BH₃⁷⁺ as an irregular planar cluster: a two-sided bound from Temple's inequality, with the next level bounded by Sturmians

An electron moves around these fixed nuclei, with positions (x, y, z) in bohr:
  1: charge 5 at (0, 0.01, 0)
  2: charge 1 at (−0.1, −0.68, 0)
  3: charge 1 at (0.58, −0.47, 0)
  4: charge 1 at (−0.56, −0.43, 0)
E is the ground-state energy. In atomic units, without the constant repulsion between the nuclei, H = −∇²/2 + V, where V is the sum over the nuclei of −(charge)/(distance from the nucleus). Write Δ for ∇².
A variational calculation with many Gaussians gives E ≈ −16.725 (computed). It guides the search, but the proof does not rely on it. The task is to bound E from both sides, without a basis set. Proved bounds are rounded outwards at each step, and the window comes from the printed bounds.

Let E₁ be the next level among states that are even in z, as the lowest one is. On these states (H − E)(H − E₁) ≥ 0, as no level lies between. For a trial state with mean ⟨H⟩ < E₁ and variance σ² = ⟨H²⟩ − ⟨H⟩², that gives
  ⟨H⟩ − σ²/(E₁ − ⟨H⟩) ≤ E ≤ ⟨H⟩ (Temple's inequality).
E₁ may be replaced by a proved lower bound that is still above ⟨H⟩, but not by a variational estimate, which is too high. So first bound E₁ from below.

Let T = (k² − ∇²)/2. By the Birman–Schwinger principle, H has as many levels below −k²/2 as −kT⁻¹V has eigenvalues above k. For one nucleus of charge Z, that operator's eigenvalues are Z/n, and its eigenfunctions are the Sturmians of shell n, which are hydrogen-like orbitals that all have the exponent k. Keep the shells n ≤ N on each nucleus, and raise its other eigenvalues to Z/(N + 1). In the inner product ⟨f|T|g⟩, that gives
  −kT⁻¹V ≤ C + F,
where the number C is the sum of Z/(N + 1) over the nuclei, and F is the sum of Z(1/n − 1/(N + 1)) times the projection on each shell that is kept. F has finite rank, so its eigenvalues are those of a small matrix of the Sturmians' overlaps. These are polynomials times exponentials, such as (1 + kR) exp(−kR) for two 1s Sturmians a distance R apart. If C plus F's second largest eigenvalue on these states is at most k, then E₁ ≥ −k²/2. Here are the smallest such k, rounded up, as shells are added:
  N | size of the matrix | C | k | F's two largest eigenvalues | −k²/2, rounded down
  1 | 4 | 4.000 | 4.64 | 2.548, 0.631 | −10.8
  2 | 16 | 2.667 | 4.13 | 3.597, 1.462 | −8.6
One more step, not shown, raises the bound by less than 5% of its distance from the computed E, so it is not kept. At k = 4.13, the condition was verified in interval arithmetic, which proves E₁ ≥ −8.6.

Terms that are alike share a coefficient, and are written as sums:
  Σ is over all the nuclei
  Σ_A is over nucleus 1
  Σ_B is over nucleus 2
  Σ_K is over the pair (2, 4), 0.52 apart
  Σ_L is over the pair (1, 2), 0.70 apart
  Σ_M is over the pair (1, 4), 0.71 apart
  Σ_N is over the pair (2, 3), 0.71 apart
  Σ_O is over the pair (1, 3), 0.75 apart
  Σ_T is over the triple (1, 2, 4)
  Σ_U is over the triple (1, 2, 3)
Inside a sum, a, b and d are the electron's distances from the first, second and third nucleus. So |∇a| = 1 and Δa = 2/a, and c = ∇a·∇b is the cosine of the angle between the directions to the two nuclei. Also r² = x² + y² + z².

Now take ψ = P, with P a combination of Slater-like functions, so that Hψ = VP − ΔP/2. The variance is the mean square of Hψ/ψ − ⟨H⟩, the deviation of the local energy. The tables of regions show where that is large, but do not steer the search. Each round scans a fixed list of functions, with exponents and constants sized from the variational calculation, skipping any that are nearly combinations of those in use. Of the candidates that do not raise ⟨H⟩ too far, it keeps the one that gives the least σ². The others shown are sampled afterwards, favouring a low σ² or ⟨H⟩ but leaving out near-ties with the one kept. These rounds are only computed, and the last state is then treated rigorously.

Using the computed E, draw an exponent at random near 0.9√(−2E), and round it. Start with equal orbitals on all the nuclei, P = Σ(exp(−5a)).
Then ⟨H⟩ ≈ −9.91 and σ² ≈ 210. Temple's correction is about 210/1.3 ≈ 160.

Round 1. The variance comes from these regions:
  region | probability | share of σ² | mean deviation there
  within 0.2 of nucleus 1 | 6% | 5% | −12
  within 0.2 of nucleus 2 | 8% | 26% | 15
  within 0.2 of nucleus 3 | 6% | 30% | 21
  within 0.2 of nucleus 4 | 7% | 28% | 17
  in between | 63% | 10% | −4
  over 0.5 from every nucleus | 10% | 1% | −4.7
Some of the candidates have these Laplacians:
  f = Σ_L((a + b) exp(−2.5a − 2.5b)), Δf = Σ_L((2/a − 5(a + b)/a + 2/b − 5(a + b)/b − 10(1 + c) + 12.5(1 + c)(a + b)) exp(−2.5a − 2.5b)).
  f = Σ_L(exp(−5a)/(1 + b)), Δf = Σ_L((−10/(a(1 + b)) + 25/(1 + b) − 2/(b(1 + b)²) + 10c/(1 + b)² + 2/(1 + b)³) exp(−5a)).
  f = Σ_M(exp(−5a)/(1 + b)), Δf = Σ_M((−10/(a(1 + b)) + 25/(1 + b) − 2/(b(1 + b)²) + 10c/(1 + b)² + 2/(1 + b)³) exp(−5a)).
  f = Σ_B(exp(−5a)/(1 + a)), Δf = Σ_B((−10/(a(1 + a)) + 25/(1 + a) − 2/(a(1 + a)²) + 10/(1 + a)² + 2/(1 + a)³) exp(−5a)).
  f = Σ_L(exp(−2.5a − 5b)), Δf = Σ_L((−5/a − 10/b + 31.25 + 25c) exp(−2.5a − 5b)).
With the coefficients that minimize σ² for each of the 90 candidates, the results include:
  function | its coefficient | ⟨H⟩ | σ²
  Σ_L((a + b) exp(−2.5a − 2.5b)) | 36 | −12.535 | 40.8
  Σ_L(exp(−5a)/(1 + b)) | 150 | −16.680 | 1.53
  Σ_M(exp(−5a)/(1 + b)) | 160 | −16.632 | 2.19
  Σ_B(exp(−5a)/(1 + a)) | −0.45 | −10.248 | 194
  Σ_L(exp(−2.5a − 5b)) | no gain (meaning under about 1%)
Keep Σ_L(exp(−5a)/(1 + b)). Rounded, P = Σ(exp(−5a)) + 200 Σ_L(exp(−5a)/(1 + b)).
Then ⟨H⟩ ≈ −16.68 and σ² ≈ 1.5. Temple's correction is about 1.5/8.1 ≈ 0.19.

Round 2. The variance comes from these regions:
  region | probability | share of σ² | mean deviation there
  within 0.2 of nucleus 1 | 33% | 45% | 0.3
  within 0.2 of nucleus 2 | under 0.5% | 3% | 2.0
  within 0.2 of nucleus 3 | under 0.5% | 1% | −2.2
  within 0.2 of nucleus 4 | under 0.5% | 1% | −3.0
  in between | 60% | 49% | −0.1
  over 0.5 from every nucleus | 7% | 1% | −0.5
Some of the candidates have these Laplacians:
  f = Σ_L(b exp(−5a)), Δf = Σ_L((2/b − 10b/a + 25b − 10c) exp(−5a)).
  f = Σ_L(exp(−5a − 2.5b)), Δf = Σ_L((−10/a − 5/b + 31.25 + 25c) exp(−5a − 2.5b)).
  f = Σ_N((b − a) exp(−5b)), Δf = Σ_N((−2/a + 2/b − 20 + 10a/b − 25a + 25b + 10c) exp(−5b)).
  f = Σ_K((b − a) exp(−5b)), Δf = Σ_K((−2/a + 2/b − 20 + 10a/b − 25a + 25b + 10c) exp(−5b)).
  f = Σ_L(b² exp(−5a)), Δf = Σ_L((6 − 10b²/a + 25b² − 20bc) exp(−5a)).
With the coefficients that minimize σ² for each of the 89 candidates, the results include:
  function | its coefficient | ⟨H⟩ | σ²
  Σ_L(b exp(−5a)) | 28 | −16.707 | 0.363
  Σ_L(exp(−5a − 2.5b)) | −75 | −16.715 | 0.311
  Σ_N((b − a) exp(−5b)) | no gain
  Σ_K((b − a) exp(−5b)) | no gain
  Σ_L(b² exp(−5a)) | 20 | −16.700 | 0.638
Keep Σ_L(exp(−5a − 2.5b)). Rounded, P = Σ(exp(−5a)) + 160 Σ_L(exp(−5a)/(1 + b)) − 70 Σ_L(exp(−5a − 2.5b)).
Then ⟨H⟩ ≈ −16.716 and σ² ≈ 0.32. Temple's correction is about 0.32/8.1 ≈ 0.040.

Round 3. The variance comes from these regions:
  region | probability | share of σ² | mean deviation there
  within 0.2 of nucleus 1 | 33% | 40% | 0.3
  within 0.2 of nucleus 2 | under 0.5% | 6% | −2.1
  within 0.2 of nucleus 3 | under 0.5% | 5% | within ±0.05
  within 0.2 of nucleus 4 | under 0.5% | 4% | −1.3
  in between | 59% | 43% | −0.14
  over 0.5 from every nucleus | 8% | 2% | 0.13
Some of the candidates have these Laplacians:
  f = Σ_K(b² exp(−5a)), Δf = Σ_K((6 − 10b²/a + 25b² − 20bc) exp(−5a)).
  f = Σ_N((a − b) exp(−5a)), Δf = Σ_N((2/a − 2/b − 20 + 10b/a + 25a − 25b + 10c) exp(−5a)).
  f = Σ_A(a³ exp(−5a)), Δf = Σ_A((12a − 40a² + 25a³) exp(−5a)).
  f = y² exp(−5√(0.2 + r²))/(0.2 + r²), Δf = (2/(0.2 + r²) − 35y²/((0.2 + r²)√(0.2 + r²)) − 14y²/(0.2 + r²)² + 25r²y²/(0.2 + r²)² + 25r²y²/((0.2 + r²)²√(0.2 + r²)) + 8r²y²/(0.2 + r²)³) exp(−5√(0.2 + r²)).
With the coefficients that minimize σ² for each of the 88 candidates, the results include:
  function | its coefficient | ⟨H⟩ | σ²
  Σ_U((a + b + d) exp(−1.7a − 1.7b − 1.7d)) | 4.4 | −16.718 | 0.255
  Σ_K(b² exp(−5a)) | no gain
  Σ_N((a − b) exp(−5a)) | no gain
  Σ_T(exp(−1.7a − 1.7b − 1.7d)) | 13 | −16.719 | 0.186
  Σ_A(a³ exp(−5a)) | no gain
  y² exp(−5√(0.2 + r²))/(0.2 + r²) | 16 | −16.716 | 0.266
Keep Σ_T(exp(−1.7a − 1.7b − 1.7d)). Rounded, P = Σ(exp(−5a)) + 250 Σ_L(exp(−5a)/(1 + b)) − 120 Σ_L(exp(−5a − 2.5b)) + 13 Σ_T(exp(−1.7a − 1.7b − 1.7d)).
Then ⟨H⟩ ≈ −16.720 and σ² ≈ 0.19. Temple's correction is about 0.19/8.1 ≈ 0.023.

Round 4. The variance comes from these regions:
  region | probability | share of σ² | mean deviation there
  within 0.2 of nucleus 1 | 32% | 44% | within ±0.05
  within 0.2 of nucleus 2 | under 0.5% | 5% | −1.0
  within 0.2 of nucleus 3 | under 0.5% | 4% | −1.8
  within 0.2 of nucleus 4 | under 0.5% | 3% | 0.6
  in between | 60% | 39% | −0.05
  over 0.5 from every nucleus | 8% | 5% | 0.27
Some of the candidates have these Laplacians:
  f = Σ_M(exp(−2.5a − 2.5b)/(a + b)), Δf = Σ_M((−5/(a(a + b)) − 5/(b(a + b)) + 12.5(1 + c)/(a + b) − 2/(a(a + b)²) − 2/(b(a + b)²) + 10(1 + c)/(a + b)² + 4(1 + c)/(a + b)³) exp(−2.5a − 2.5b)).
  f = Σ_M(b exp(−5a)), Δf = Σ_M((2/b − 10b/a + 25b − 10c) exp(−5a)).
  f = Σ_M((a − b) exp(−5a)), Δf = Σ_M((2/a − 2/b − 20 + 10b/a + 25a − 25b + 10c) exp(−5a)).
  f = Σ_L(exp(−7.5a − 7.5b)), Δf = Σ_L((−15/a − 15/b + 112.5(1 + c)) exp(−7.5a − 7.5b)).
  f = x exp(−5√(0.2 + r²))/(0.2 + r²), Δf = (−25x/((0.2 + r²)√(0.2 + r²)) − 10x/(0.2 + r²)² + 25r²x/(0.2 + r²)² + 25r²x/((0.2 + r²)²√(0.2 + r²)) + 8r²x/(0.2 + r²)³) exp(−5√(0.2 + r²)).
With the coefficients that minimize σ² for each of the 87 candidates, the results include:
  function | its coefficient | ⟨H⟩ | σ²
  Σ_M(exp(−2.5a − 2.5b)/(a + b)) | −1.5 | −16.7195 | 0.182
  Σ_M(b exp(−5a)) | 6.9 | −16.7198 | 0.165
  Σ_M((a − b) exp(−5a)) | −6.0 | −16.7194 | 0.155
  Σ_L(exp(−7.5a − 7.5b)) | 120 | −16.7188 | 0.169
  x exp(−5√(0.2 + r²))/(0.2 + r²) | 3.5 | −16.7200 | 0.181
Keep Σ_M((a − b) exp(−5a)). Rounded, P = Σ(exp(−5a)) + 290 Σ_L(exp(−5a)/(1 + b)) − 140 Σ_L(exp(−5a − 2.5b)) + 20 Σ_T(exp(−1.7a − 1.7b − 1.7d)) − 6 Σ_M((a − b) exp(−5a)).
Then ⟨H⟩ ≈ −16.720 and σ² ≈ 0.16. Temple's correction is about 0.16/8.1 ≈ 0.020.

Round 5. The variance comes from these regions:
  region | probability | share of σ² | mean deviation there
  within 0.2 of nucleus 1 | 32% | 30% | 0.10
  within 0.2 of nucleus 2 | under 0.5% | 5% | −0.5
  within 0.2 of nucleus 3 | under 0.5% | 6% | −2.4
  within 0.2 of nucleus 4 | under 0.5% | 5% | 0.9
  in between | 60% | 48% | −0.08
  over 0.5 from every nucleus | 8% | 6% | 0.27
Some of the candidates have these Laplacians:
  f = Σ_K(ab exp(−2.5a − 2.5b)), Δf = Σ_K((2a/b + 2b/a − 5a(2 + c) − 5b(2 + c) + 2c + 12.5ab(1 + c)) exp(−2.5a − 2.5b)).
  f = Σ_L(ab exp(−2.5a − 2.5b)), Δf = Σ_L((2a/b + 2b/a − 5a(2 + c) − 5b(2 + c) + 2c + 12.5ab(1 + c)) exp(−2.5a − 2.5b)).
  f = Σ_O(ab exp(−5a − 5b)), Δf = Σ_O((2a/b + 2b/a − 10a(2 + c) − 10b(2 + c) + 2c + 50ab(1 + c)) exp(−5a − 5b)).
With the coefficients that minimize σ² for each of the 86 candidates, the results include:
  function | its coefficient | ⟨H⟩ | σ²
  Σ_K(ab exp(−2.5a − 2.5b)) | −4.3 | −16.7197 | 0.153
  Σ_L(ab exp(−2.5a − 2.5b)) | no gain
  Σ_U((a + b + d) exp(−1.7a − 1.7b − 1.7d)) | 5.1 | −16.7201 | 0.137
  Σ_O(ab exp(−5a − 5b)) | 210 | −16.7217 | 0.120
  Σ_K((b − a) exp(−5b)) | 0.58 | −16.7196 | 0.151
Keep Σ_O(ab exp(−5a − 5b)). Rounded, P = Σ(exp(−5a)) + 240 Σ_L(exp(−5a)/(1 + b)) − 110 Σ_L(exp(−5a − 2.5b)) + 15 Σ_T(exp(−1.7a − 1.7b − 1.7d)) − 7 Σ_M((a − b) exp(−5a)) + 200 Σ_O(ab exp(−5a − 5b)).
Then ⟨H⟩ ≈ −16.722 and σ² ≈ 0.12. Temple's correction is about 0.12/8.1 ≈ 0.015.

Round 6. The variance comes from these regions:
  region | probability | share of σ² | mean deviation there
  within 0.2 of nucleus 1 | 32% | 35% | 0.06
  within 0.2 of nucleus 2 | under 0.5% | 5% | −0.4
  within 0.2 of nucleus 3 | under 0.5% | 12% | −1.7
  within 0.2 of nucleus 4 | under 0.5% | 6% | 0.7
  in between | 60% | 37% | −0.05
  over 0.5 from every nucleus | 8% | 5% | 0.21
Some of the candidates have these Laplacians:
  f = Σ_A(a² exp(−5a)), Δf = Σ_A((6 − 30a + 25a²) exp(−5a)).
  f = Σ_N(exp(−2.5a − 2.5b)/(a + b)), Δf = Σ_N((−5/(a(a + b)) − 5/(b(a + b)) + 12.5(1 + c)/(a + b) − 2/(a(a + b)²) − 2/(b(a + b)²) + 10(1 + c)/(a + b)² + 4(1 + c)/(a + b)³) exp(−2.5a − 2.5b)).
  f = Σ_O(exp(−5b)/(0.3 + a)), Δf = Σ_O((−10/(b(0.3 + a)) + 25/(0.3 + a) − 2/(a(0.3 + a)²) + 10c/(0.3 + a)² + 2/(0.3 + a)³) exp(−5b)).
  f = Σ_O(exp(−4a − b)), Δf = Σ_O((−8/a − 2/b + 17 + 8c) exp(−4a − b)).
  f = Σ_M((a + b)² exp(−2.5a − 2.5b)), Δf = Σ_M((4(a + b)/a − 5(a + b)²/a + 4(a + b)/b − 5(a + b)²/b + 4(1 + c) − 20(1 + c)(a + b) + 12.5(1 + c)(a + b)²) exp(−2.5a − 2.5b)).
  f = Σ_K(exp(−5a − 5b)), Δf = Σ_K((−10/a − 10/b + 50 + 50c) exp(−5a − 5b)).
  f = Σ_B(exp(−5a)), Δf = Σ_B((25 − 10/a) exp(−5a)).
With the coefficients that minimize σ² for each of the 85 candidates, the results include:
  function | its coefficient | ⟨H⟩ | σ²
  Σ_A(a² exp(−5a)) | no gain
  Σ_N(exp(−2.5a − 2.5b)/(a + b)) | 4.4 | −16.7222 | 0.0971
  Σ_O(exp(−5b)/(0.3 + a)) | 1.9 | −16.7219 | 0.0997
  Σ_O(exp(−4a − b)) | no gain
  Σ_M((a + b)² exp(−2.5a − 2.5b)) | −2.2 | −16.7223 | 0.114
  Σ_K(exp(−5a − 5b)) | −5.5 | −16.7215 | 0.107
  Σ_B(exp(−5a)) | no gain
Keep Σ_N(exp(−2.5a − 2.5b)/(a + b)). Rounded, P = Σ(exp(−5a)) + 400 Σ_L(exp(−5a)/(1 + b)) − 200 Σ_L(exp(−5a − 2.5b)) + 30 Σ_T(exp(−1.7a − 1.7b − 1.7d)) − 12 Σ_M((a − b) exp(−5a)) + 300 Σ_O(ab exp(−5a − 5b)) + 4.4 Σ_N(exp(−2.5a − 2.5b)/(a + b)).
Then ⟨H⟩ ≈ −16.722 and σ² ≈ 0.10. Temple's correction is about 0.10/8.1 ≈ 0.012.
In one more round, the best candidate cuts σ² by less than 13%, so stop here.

For the last state kept, integration with interval arithmetic on boxes, with separate bounds at the nuclei and far away, gives −16.7227 ≤ ⟨H⟩ ≤ −16.7206 and σ² ≤ 0.101. Temple's correction is at most 0.101/8.12 ≤ 0.0125, which proves −16.7352 ≤ E ≤ −16.7206, a window of 0.015.